Gap of an XYZ ferromagnet at its factorizing field on the breathing pyrochlore lattice

Spins ½ sit on the breathing pyrochlore lattice (each site has 3 up-tetrahedron bonds and 3 down-tetrahedron bonds). H sums a term h over the bonds: P + Q on up-tetrahedron bonds and 2P + 2Q on down-tetrahedron bonds, where P projects on |↑↑⟩ − 3|↓↓⟩ and Q on the singlet. Bound the least nonzero level Δ in the limit of large tori.

All bounds are rounded outwards (lower ones down, upper ones up). The percentage width comes from the printed bounds.

In Pauli matrices, h = 1/2 − (2/5)XX′ − (1/10)YY′ − (1/5)(Z + Z′) on up-tetrahedron bonds and h = 1 − (4/5)XX′ − (1/5)YY′ − (2/5)(Z + Z′) on down-tetrahedron bonds. The two uniform products of |↑⟩ ± (√3/3)|↓⟩ have zero energy, and overlap by 1/2 per site. This H also governs the second moments of a random circuit of Haar gates on sites of dimension 2.

Upper bounds. Call one ground state's spin 0 and the orthogonal spin 1. Then h on up-tetrahedron bonds gives 01 the energy 4/5 and 11 the energy 2/5, with amplitude −1/5 for 01 ↔ 10 and −√3/5 for 01 ↔ 11; h on down-tetrahedron bonds gives 01 the energy 8/5 and 11 the energy 4/5, with amplitude −2/5 for 01 ↔ 10 and −2√3/5 for 01 ↔ 11. Waves of a few flips become orthogonal to both ground states on large tori. One flip spread evenly over all sites costs 3 × 3/5 + 3 × 6/5 = 27/5. The normalized uniform waves of one flip, two on up-tetrahedron bonds and two on down-tetrahedron bonds have the matrix [[27/5,−3√2/5,−6√2/5], [−3√2/5,62/5,0], [−6√2/5,0,52/5]], whose lowest level gives Δ ≤ 4.80. Bloch waves of all configurations within 1, 2, 3, 4 moves of one flip (16, 96, 662, 4690 per cell, 2 s) give 4.80, 4.62, 4.56, 4.55, and 78.2% of the best one's weight is on single flips.

Lower bounds come from H² ≥ γH. In H², products of disjoint bonds are ≥ 0, and adjacent ones obey {h,h′} ≥ −c(h + h′), with c set by the worse parity sector of three spins:
down-tetrahedron then down-tetrahedron, on ↑↑↑, ↓↓↑, ↓↑↓, ↑↓↓: h + h′ = [[2,−3,0,−3], [−3,14,−5,0], [0,−5,10,−5], [−3,0,−5,14]]/5, {h,h′} = [[2,−18,30,−18], [−18,90,−70,34], [30,−70,50,−70], [−18,34,−70,90]]/25, c = 4/5
down-tetrahedron then up-tetrahedron, on ↑↑↑, ↓↓↑, ↓↑↓, ↑↓↓: h + h′ = [[3,−6,0,−3], [−6,23,−5,0], [0,−5,15,−10], [−3,0,−10,19]]/10, {h,h′} = [[1,−9,15,−9], [−9,45,−35,17], [15,−35,25,−35], [−9,17,−35,45]]/25, c = 2√2/5 ≤ 0.566
up-tetrahedron then up-tetrahedron, on ↑↑↑, ↓↓↑, ↓↑↓, ↑↓↓: h + h′ = [[2,−3,0,−3], [−3,14,−5,0], [0,−5,10,−5], [−3,0,−5,14]]/10, {h,h′} = [[1,−9,15,−9], [−9,45,−35,17], [15,−35,25,−35], [−9,17,−35,45]]/50, c = 2/5
Also h² = h on up-tetrahedron bonds and h² = 2h on down-tetrahedron bonds. So the weakest bonds, the down-tetrahedron ones, are left with γ = 2 − 6 × 0.566 − 4 × 4/5 ≈ −4.6, which proves nothing.

Knabe's argument squares the star of bonds at each site, which counts each adjacent pair once and each h² twice. The star of 6 has gap ≥ 0.702. Then the weakest bonds, the down-tetrahedron ones, are left with γ = 0.702 + 0.702 − 2 ≈ −0.60, which proves nothing.
The triangles of bonds have gap 6/5 or 12/5. Square each instead, correct the count of h², and pay c for the adjacent pairs left over. Then the weakest bonds, the up-tetrahedron ones, are left with γ = 2 × 6/5 − 1 − 6 × 0.566 ≈ −2.0, which proves nothing.

A semidefinite program instead splits H² − γH, sharing out its nearby products and each P and Q among clusters so that every cluster's operator is ≥ 0:
clusters added | shapes so far | unknown weights | Δ ≥ | seconds
three connected sites | 3 | 8 | fails (≈ −0.97) | 0.02
a site with its neighbours and all their mutual bonds | 4 | 28 | 1.22 | 0.1
loops of 3 and 6 sites | 5 | 36 | 1.48 | 0.2
all connected sets of 4 | 13 | 88 | 1.48 | 0.4
all connected sets of 5 | 29 | 316 | 1.96 | 1
two loops with a common bond, up to 7 sites | 31 | 368 | 2.51 | 2
Without the products of disjoint bonds, the last row would give 0.855.

So 2.51 ≤ Δ ≤ 4.55, a width of 45% of the upper bound.